Sturm sequences for a spin 5/2 with anisotropy in a tilted field

A spin 5/2 has H = D(Sᶻ)² + bSᶻ − 2hSˣ. Enclose the two lowest levels E₀ and E₁ for
  (a) D = 2, b = 2, h = 1
  (b) D = −2, b = −3, h = 1
  (c) D = 1, b = 1, h = 1
  (d) D = 2, b = 8, h = 1

Bounds are rounded outwards (lower ones down, upper ones up), and square roots are rounded up. Percentages come from the rounded numbers as printed, and are rounded up.

(a) In the states with Sᶻ = k − 5/2, for k = 0 to 5, H is tridiagonal, and the squared element from k to k + 1 is cₖ = h²(k + 1)(5 − k). The diagonal is d = (7.5, 1.5, −0.5, 1.5, 7.5, 17.5), and c = (5, 8, 9, 8, 5). With √c ≤ (2.3, 2.9, 3, 2.9, 2.3), Gershgorin gives E₀ ≥ −6.4. Gaussian elimination writes H − E as a sum of squares, weighted by the pivots q₀ = d₀ − E and qₖ₊₁ = dₖ₊₁ − E − cₖ/qₖ. By Sylvester's law of inertia, as many are negative as there are levels below E. They are exact fractions, shown rounded:
E | pivots (rounded) | levels below E
−4 | 11.50, 5.07, 1.92, 0.81, 1.67, 18.51 | 0
−3.9 | 11.40, 4.96, 1.79, 0.37, −10.51, 21.88 | 1
0.5 | 7.00, 0.29, −29.00, 1.31, 0.89, 11.41 | 1
0.6 | 6.90, 0.18, −46.72, 1.09, −0.42, 28.76 | 2
So −4 < E₀ < −3.9 and 0.5 < E₁ < 0.6. E₁ − E₀ is 4.5 to within 2.3%.

(b) The diagonal is d = (−5, 0, 1, −2, −9, −20), and c = (5, 8, 9, 8, 5). With √c ≤ (2.3, 2.9, 3, 2.9, 2.3), Gershgorin gives E₀ ≥ −22.3.
E | pivots (rounded) | levels below E
−20.5 | 15.50, 20.18, 21.10, 18.07, 11.06, 0.05 | 0
−20.4 | 15.40, 20.08, 21.00, 17.97, 10.95, −0.06 | 1
−9.7 | 4.70, 8.64, 9.77, 6.78, −0.48, 0.11 | 1
−9.6 | 4.60, 8.51, 9.66, 6.67, −0.60, −2.06 | 2
So −20.5 < E₀ < −20.4 and −9.7 < E₁ < −9.6. E₁ − E₀ is 10.8 to within 1.0%.

(c) The diagonal is d = (3.75, 0.75, −0.25, 0.75, 3.75, 8.75), and c = (5, 8, 9, 8, 5). With √c ≤ (2.3, 2.9, 3, 2.9, 2.3), Gershgorin gives E₀ ≥ −6.15.
E | pivots (rounded) | levels below E
−4.4 | 8.15, 4.54, 2.39, 1.38, 2.35, 11.02 | 0
−4.3 | 8.05, 4.43, 2.24, 1.04, 0.35, −1.31 | 1
−0.8 | 4.55, 0.45, −17.18, 2.07, 0.69, 2.33 | 1
−0.7 | 4.45, 0.33, −24.06, 1.82, 0.06, −68.42 | 2
So −4.4 < E₀ < −4.3 and −0.8 < E₁ < −0.7. E₁ − E₀ is 3.6 to within 2.8%.

(d) The diagonal is d = (−7.5, −7.5, −3.5, 4.5, 16.5, 32.5), and c = (5, 8, 9, 8, 5). With √c ≤ (2.3, 2.9, 3, 2.9, 2.3), Gershgorin gives E₀ ≥ −12.7.
E | pivots (rounded) | levels below E
−10.5 | 3.00, 1.33, 1.00, 6.00, 25.67, 42.81 | 0
−10.4 | 2.90, 1.18, 0.10, −78.38, 27.00, 42.71 | 1
−6.5 | −1.00, 4.00, 1.00, 2.00, 19.00, 38.74 | 1
−6.4 | −1.10, 3.45, 0.58, −4.67, 24.61, 38.70 | 2
So −10.5 < E₀ < −10.4 and −6.5 < E₁ < −6.4. E₁ − E₀ is 4 to within 2.5%.